Order of two Bloch levels at Γ in a body-centred cubic lattice with space group I4₁32

A particle in the infinite continuum has H = −∇² + V, with

V = −5 C₁ + 8 C₂
C₁ = sin 2x cos y sin z + cyclic
C₂ = sin 2x sin 2y sin 2z

Lengths are in units of a/2π and energies of (2πħ/a)²/2m, for a cube of side a. Reciprocal vectors G = (h, j, l) have integer entries with h + j + l even, and |G|² = h² + j² + l².

At Bloch vector k = (0, 0, 0), sector A is even under (x, y, z) → (x, −y, −z + π), and odd under (−y + π/2, −x + π/2, −z + π/2). Sector B is even under (y, z, x), and odd under (−x + π/2, −z + π/2, −y + π/2). Bound their lowest levels, E_A and E_B, and Δ = E_B − E_A. “+ cyclic” adds the two images, under x → y → z → x, of all the terms before it in its sum.

Bounds are rounded outwards (lower ones down, upper ones up), and each term in a sum's upper bound is rounded up. Percentages and bounds on Δ come from the printed numbers.

Term by term V ≥ −(5×3 + 8×1) = −23, and subdividing the cell proves V ≥ v = −15.6.

Sector A has symmetrized waves of kinetic energy 2, 4, 4, …, of which eleven are needed.

function | kinetic energy t | mean square
f₁ = cos x sin z − sin y cos z | 2 | 1/2
f₂ = sin 2x cos y sin z − sin x sin 2y cos z | 6 | 1/4
f₃ = cos 2x sin y cos z + cos x cos 2y sin z | 6 | 1/4
f₄ = sin x cos y cos 2z | 6 | 1/8
f₅ = sin 3x cos y + sin x cos 3y | 10 | 1/2
f₆ = cos x sin 3z + sin y cos 3z | 10 | 1/2
f₇ = sin 3x sin 2y cos z + sin 2x cos 3y sin z | 14 | 1/4
f₈ = sin 3x cos y cos 2z − sin x cos 3y cos 2z | 14 | 1/4
f₉ = sin 2x cos y sin 3z + sin x sin 2y cos 3z | 14 | 1/4
f₁₀ = cos 2x sin y cos 3z − cos x cos 2y sin 3z | 14 | 1/4
f₁₁ = sin 3x sin 2y cos 3z − sin 2x cos 3y sin 3z | 22 | 1/4

C₁f₁ = −(1/4) f₁ + (1/4) f₃ − (1/2) f₄ + (1/4) f₅ − (1/4) f₆ − (1/4) f₈ − (1/4) f₁₀
C₂f₁ = −(1/4) f₂ + (1/4) f₇ − (1/4) f₉ − (1/4) f₁₁
Vf₁ = 1.25 f₁ − 2 f₂ − 1.25 f₃ + 2.5 f₄ − 1.25 f₅ + 1.25 f₆ + 2 f₇ + 1.25 f₈ − 2 f₉ + 1.25 f₁₀ − 2 f₁₁

So f₁ has energy θ = 2 + 1.25 = 3.25, and squared couplings (after normalization) w₂ = 2²/2 = 2, w₃ = 1.25²/2 = 0.78125, w₄ = 2.5²/4 = 1.5625, w₅ = 1.25² = 1.5625, w₆ = 1.25² = 1.5625, w₇ = 2²/2 = 2, w₈ = 1.25²/2 = 0.78125, w₉ = 2²/2 = 2, w₁₀ = 1.25²/2 = 0.78125 and w₁₁ = 2²/2 = 2. W = V − v is nonnegative with mean 16.85 in f₁, so Cauchy–Schwarz gives W ≥ |Wf₁⟩⟨Wf₁|/⟨f₁, Wf₁⟩ (Aronszajn). This rank-one term lifts the lowest level of −∇² + v from −13.6 to at least E, for any E between that and the next level, −11.6, at which Σ w/(t + v − E) ≤ 16.85²/(E + 13.6) − 16.85. At E = −11.61 the left side is 4.34375/2.01 + 3.125/6.01 + 5.5625/10.01 + 2/18.01 ≤ 2.162 + 0.520 + 0.556 + 0.112 = 3.350 and the right is at least 125.824, so E_A ≥ −11.61. V averages 0.625 in f₂, so f₁ + u f₂ has energy (3.25 − 2 u + 3.3125 u²)/(1 + 0.5 u²), and u = 0.51 gives E_A ≤ 2.74.

Sector B starts at t = 2, 4, 6, …, of which 14 are needed.

function | t | mean square
g₁ = cos x cos y − sin x sin y + cyclic | 2 | 3/2
g₂ = sin(2x + y + z) + cyclic | 6 | 3/2
g₃ = cos(2x + y − z) + cos(2x − y + z) + cyclic | 6 | 3
g₄ = sin(2x − y − z) + cyclic | 6 | 3/2
g₅ = cos(3x + y) − cos(3x + z) + cyclic | 10 | 3
g₆ = cos(3x − y) + cos(3x − z) + cyclic | 10 | 3
g₇ = cos(2x + 2y + 2z) | 12 | 1/2
g₈ = cos(2x + 2y − 2z) + cyclic | 12 | 3/2
g₉ = cos(3x + 2y + z) + cos(3x + y + 2z) + cyclic | 14 | 3
g₁₀ = cos(3x + 2y − z) − cos(3x − y + 2z) + cyclic | 14 | 3
g₁₁ = sin(3x + 2y − z) + sin(3x − y + 2z) + cyclic | 14 | 3
g₁₂ = sin(3x − 2y − z) + sin(3x − y − 2z) + cyclic | 14 | 3
g₁₃ = sin(3x + 3y + 2z) + cyclic | 22 | 3/2
g₁₄ = sin(3x + 3y − 2z) + cyclic | 22 | 3/2

C₁g₁ = −(1/4) g₁ + (1/8) g₃ + (1/8) g₅ + (1/8) g₆ − (3/8) g₇ + (1/8) g₈ − (1/8) g₉ + (1/8) g₁₀
C₂g₁ = −(1/8) g₂ − (1/8) g₄ + (1/8) g₁₁ − (1/8) g₁₂ − (1/8) g₁₃ + (1/8) g₁₄
Vg₁ = 1.25 g₁ − g₂ − 0.625 g₃ − g₄ − 0.625 g₅ − 0.625 g₆ + 1.875 g₇ − 0.625 g₈ + 0.625 g₉ − 0.625 g₁₀ + g₁₁ − g₁₂ − g₁₃ + g₁₄

Here θ = 2 + 1.25 = 3.25, and w₂ = 1² = 1, w₃ = 0.625²×2 = 0.78125, w₄ = 1² = 1, w₅ = 0.625²×2 = 0.78125, w₆ = 0.625²×2 = 0.78125, w₇ = 1.875²/3 = 1.171875, w₈ = 0.625² = 0.390625, w₉ = 0.625²×2 = 0.78125, w₁₀ = 0.625²×2 = 0.78125, w₁₁ = 1²×2 = 2, w₁₂ = 1²×2 = 2, w₁₃ = 1² = 1 and w₁₄ = 1² = 1. Now W has mean 16.85, and E = −11.61 lies between −13.6 and −11.6. The sum is 2.78125/2.01 + 1.5625/6.01 + 1.5625/8.01 + 5.5625/10.01 + 2/18.01 ≤ 1.384 + 0.260 + 0.196 + 0.556 + 0.112 = 2.508, against 16.85²/1.99 − 16.85 ≥ 125.824, so E_B ≥ −11.61. V averages 0 in g₂, so g₁ + u g₂ has energy (3.25 − 2 u + 6 u²)/(1 + u²), and u = 0.33 gives E_B ≤ 2.93.

So far −14.35 ≤ Δ ≤ 14.54, which leaves the order open. Now let P project on a sector's n functions of least kinetic energy, listed above or not. Ritz's upper bound ignores the rest. Schur's lower bound keeps the couplings to them, but lowers V to −15.6 among them. Aronszajn's lowers W = V + 15.6 ≥ 0 to WP(PWP)⁻¹PW, and also bounds the second level, which Temple's inequality needs.

sector | n | Ritz (upper) | Schur | Aronszajn | Temple | (upper − best lower)/splitting | time
A | 1 | 3.25 | −11.61 | −11.61 | no bound | 2390% | 5 ms
A | 3 | 3.25 | −10.19 | −9.71 | no bound | 2085% | 5 ms
A | 7 | 1.81 | −6.25 | −5.85 | no bound | 1232% | 4 ms
A | 17 | 1.37 | −0.40 | −0.05 | no bound | 228% | 6 ms
A | 40 | 1.242 | 1.182 | 1.186 | −0.370 | 9.0% | 11 ms
A | 96 | 1.2117 | 1.2104 | 1.2105 | 1.1372 | 0.19% | 29 ms
A | 215 | 1.2107546 | 1.2107460 | 1.2107462 | 1.2097379 | 0.0014% | 0.1 s
B | 1 | 3.25 | −11.61 | −11.61 | no bound | 2390% | 4 ms
B | 6 | 2.55 | −7.67 | −7.61 | no bound | 1634% | 5 ms
B | 21 | 1.98 | −0.75 | −0.06 | no bound | 328% | 7 ms
B | 51 | 1.855 | 1.813 | 1.816 | 1.349 | 6.3% | 15 ms
B | 124 | 1.83300 | 1.83228 | 1.83231 | 1.81104 | 0.11% | 52 ms
B | 262 | 1.832474 | 1.832460 | 1.832460 | 1.831783 | 0.0023% | 0.2 s

Hence 0.6217054 ≤ Δ ≤ 0.6217278, and A is lower. Among all the levels at this k (uncertified), E_A is shared by bands 9 and 10.

First-order perturbation theory gives Δ = 0, missing the splitting. Second order gives 3.25 − 4.34375/4 − 3.125/8 − 5.5625/12 − 2/20 ≈ 1.20990 for A, which is provably too low, by about 0.14% of |Δ|. For B it gives 3.25 − 2.78125/4 − 1.5625/8 − 1.5625/10 − 5.5625/12 − 2/20 ≈ 1.63958, which is provably too low, by about 31% of |Δ|.

Against E_A ≈ 1.211, at n = 7 the Ritz value, 1.809, is 0.598 too high and the Schur bound, −6.247, is 7.458 too low. The omitted part of the state has mean kinetic energy 13 and mean potential −2 (uncertified), where the bound assumes −15.6. Giving every omitted function the least of their kinetic energies, 10, makes the Schur bound −7.313, which multiplies its error by 1.1. Using the floor −23 instead makes the Schur bound −13.352, which multiplies its error by 2.0.